Classical Heisenberg spins on the two-leg ladder, with J₁, J₁′, J₃, J₄ and J₅

The infinite two-leg ladder consists of the integer points (x, y) with y = 0 or 1, with metric R² = x² + y². Each site has a classical unit vector S in three dimensions, and H = Σ J Sᵢ·Sⱼ, counting each pair once, with couplings labelled by symmetry class.

class | R² | example | pairs per site
1 | 1 | (0,0) to (1,0) | 1
1′ | 1 | (0,0) to (0,1) | 1/2
3 | 4 | (0,0) to (2,0) | 1
4 | 5 | (0,0) to (2,1) | 1
5 | 9 | (0,0) to (3,0) | 1

Bound the ground-state energy per site, E₀, for (J₁, J₁′, J₃, J₄, J₅) = (−3, 2, 1, 1, 1), (10, −2, 3, 3, −4), (−6, 5, −2, −2, 1) and (−6, −4, 3, 2, 1).

Decimal bounds are rounded outwards (lower ones down, upper ones up). The field that saturates the spins is rounded up, and gaps come from the printed bounds.

The Luttinger–Tisza method relaxes |S| = 1 on every site to ⟨|S|²⟩ = 1 on average. The energy is then a quadratic form in Fourier modes, so E₀ ≥ min λ(k), where λ is the lowest eigenvalue of Λ = ½ Σ J e^(ik·r), summed over the separations r from one sublattice to another. Here k·r = ux, and the sublattices are those of (0,0) and (0,1). The nonzero upper entries are
Λ₁₁ = Λ₂₂ = J₁ cos u + J₃ cos 2u + J₅ cos 3u
Λ₁₂ = (1/2)J₁′ + J₄ cos 2u

Symmetric points of the zone, with some exact eigenvalues, are:
k₁ = 0°: (2J₁ − J₁′ + 2J₃ − 2J₄ + 2J₅)/2, (2J₁ + J₁′ + 2J₃ + 2J₄ + 2J₅)/2
k₂ = 180°: (2J₃ − 2J₁ − J₁′ − 2J₄ − 2J₅)/2, (J₁′ + 2J₃ + 2J₄ − 2J₁ − 2J₅)/2

For (−3, 2, 1, 1, 1), in terms of each class's mean C = ⟨Sᵢ·Sⱼ⟩, the energy per site is E = −3C₁ + C₁′ + C₃ + C₄ + C₅ ≥ −7. A squared sum of the spins a, b, c, … of a cluster is never negative, and averaging it over the cluster's symmetry images constrains these means. Brackets give the classes of its pairs. Elaborate squares can do better than simple ones, but are listed only where they match the best bound from λ.
On the straight row a (0,0), b (1,0), c (2,0) [ab, bc in class 1; ac in 3], L₁ = ⟨|a − b + c|²⟩ = 3 − 4C₁ + 2C₃ ≥ 0.
On the rectangle a (0,0), b (2,0), c (0,1), d (2,1) [ac, bd in 1′; ab, cd in 3; ad, bc in 4], ⟨|a + b + c + d|²⟩ = 4 + 4C₁′ + 4C₃ + 4C₄, so L₂ = 1 + C₁′ + C₃ + C₄ ≥ 0.
On (0,0), (1,0), (3,0) [ab in 1; bc in 3; ac in 5], L₃ = ⟨|a − b + c|²⟩ = 3 − 2C₁ − 2C₃ + 2C₅ ≥ 0. So E + 4 = (1/2)L₁ + L₂ + (1/2)L₃ ≥ 0.
In floating point, λ = −3, 1 at the symmetric points. The least found is −3.8284, at k = 45°. A grid of N steps along each reciprocal period misses at most B(2π/N)²/8, where B sums bounds on Λ's second derivatives in those phases. With B = 20, the grids N = 8, 64, 8192 (refined only where needed, in interval arithmetic) each have the least λ = −3.8284, and so prove E₀ ≥ −5.4, −3.853, −3.8285.
Coplanar spins at azimuth k·r + φ on the site at r (one φ for each sublattice), with k = 45°, φ = (0°, 180°), all at polar angle 90° (as whenever none is given), have C = (0.7071, −1, 0, 0, −0.7071) and E ≤ −3.8284. So −3.8285 ≤ E₀ ≤ −3.8284. Relative to the size of the upper bound, the gaps were 83% (bonds), 4.5% (squares) and 0.0026% (Luttinger–Tisza, all from the grid and rounding). The lower bound used only ⟨|S|²⟩ = 1, so it holds for every mode. The uniform mode has eigenvalue 1, so at magnetization M, E ≥ −3.8285 + 4.8285M², and a field h ≥ 9.66, which adds −hM, saturates the spins.

For (10, −2, 3, 3, −4), E = 10C₁ − C₁′ + 3C₃ + 3C₄ − 4C₅ ≥ −21.
On a (−1,0), b (0,0), c (2,0), d (1,1) [ab in 1; bd, cd in a further class 2, with R² = 2; bc in 3; ad in 4; ac in 5], L₄ = ⟨|2a + b − c + d|²⟩ = 7 + 4C₁ − 2C₃ + 4C₄ − 4C₅ ≥ 0.
On the sites of L₂, ⟨|a − b − c + d|²⟩ = 4 − 4C₁′ − 4C₃ + 4C₄, so L₅ = 1 − C₁′ − C₃ + C₄ ≥ 0.
On the sites of L₁, L₆ = ⟨|a + b + c|²⟩ = 3 + 4C₁ + 2C₃ ≥ 0.
On the sites of L₃, ⟨|b + 2c − a|²⟩ = 6 − 2C₁ + 4C₃ − 4C₅, so L₇ = 3 − C₁ + 2C₃ − 2C₅ ≥ 0. So E + 66/5 = (1/2)L₄ + L₅ + (21/10)L₆ + (2/5)L₇ + (6/5)(1 − C₅) ≥ 0.
Here λ = 7, −5 at the symmetric points. The least found is −13.0281, at k = 118.1°. With B = 70, the grids N = 8, 64, 8192 have the least λ = −10.8995, −13.0281, −13.0281, and so prove E₀ ≥ −16.3, −13.113, −13.0282.
Coplanar spins with k = 118.1°, φ = (0°, 0°) have C = (−0.47101, 1, −0.55630, −0.55630, 0.99506) and E ≤ −13.0281. So −13.0282 ≤ E₀ ≤ −13.0281. The gaps were 61% (bonds), 1.3% (squares) and 0.00077% (Luttinger–Tisza, all from the grid and rounding).

For (−6, 5, −2, −2, 1), E = −6C₁ + (5/2)C₁′ − 2C₃ − 2C₄ + C₅ ≥ −27/2.
On the straight row a (−1,0), b (0,0), c (1,0), d (2,0) [ab, bc, cd in 1; ac, bd in 3; ad in 5], ⟨|b + c − a − d|²⟩ = 4 − 2C₁ − 4C₃ + 2C₅, so L₈ = 2 − C₁ − 2C₃ + C₅ ≥ 0.
On the sites of L₂, ⟨|a − b + c − d|²⟩ = 4 + 4C₁′ − 4C₃ − 4C₄, so L₉ = 1 + C₁′ − C₃ − C₄ ≥ 0.
On the sites of L₁, ⟨|2b − a − c|²⟩ = 6 − 8C₁ + 2C₃, so L₁₀ = 3 − 4C₁ + C₃ ≥ 0. So E + 63/8 = (3/8)L₃ + (1/4)L₈ + 2L₉ + (5/4)L₁₀ + (1/2)(1 + C₁′) ≥ 0.
Here λ = −15/2, 5/2 at the symmetric points. The least found is −7.6962, at k = 30°. With B = 31, the grids N = 8, 64, 8192 have the least λ = −15/2, −7.6935, −7.69615, and so prove E₀ ≥ −9.9, −7.731, −7.6962.
Coplanar spins with k = 30°, φ = (0°, 180°) have C = (0.86603, −1, 1/2, −1/2, 0) and E ≤ −7.6961. So −7.6962 ≤ E₀ ≤ −7.6961. The gaps were 75% (bonds), 2.3% (squares) and 0.0013% (Luttinger–Tisza, all from the grid and rounding).

For (−6, −4, 3, 2, 1), E = −6C₁ − 2C₁′ + 3C₃ + 2C₄ + C₅ ≥ −14.
On the sites of L₈, ⟨|b + d − a − c|²⟩ = 4 − 6C₁ + 4C₃ − 2C₅, so L₁₁ = 2 − 3C₁ + 2C₃ − C₅ ≥ 0.
On the sites of L₃, ⟨|a + b + 2c|²⟩ = 6 + 2C₁ + 4C₃ + 4C₅, so L₁₂ = 3 + C₁ + 2C₃ + 2C₅ ≥ 0. So E + 127/14 = (19/14)L₁ + 2L₅ + (3/7)L₁₁ + (5/7)L₁₂ ≥ 0.
Here λ = −2, 8 at the symmetric points. The least found is −8.7584, at k = 68.4°. With B = 35, the grids N = 8, 64, 8192 have the least λ = −7, −8.7555, −8.7584, and so prove E₀ ≥ −9.70, −8.798, −8.7585.
Coplanar spins with k = 68.4°, φ = (0°, 0°) have C = (0.3681, 1, −0.7290, −0.7290, −0.9048) and E ≤ −8.7584. So −8.7585 ≤ E₀ ≤ −8.7584. The gaps were 60% (bonds), 3.6% (squares) and 0.0011% (Luttinger–Tisza, all from the grid and rounding).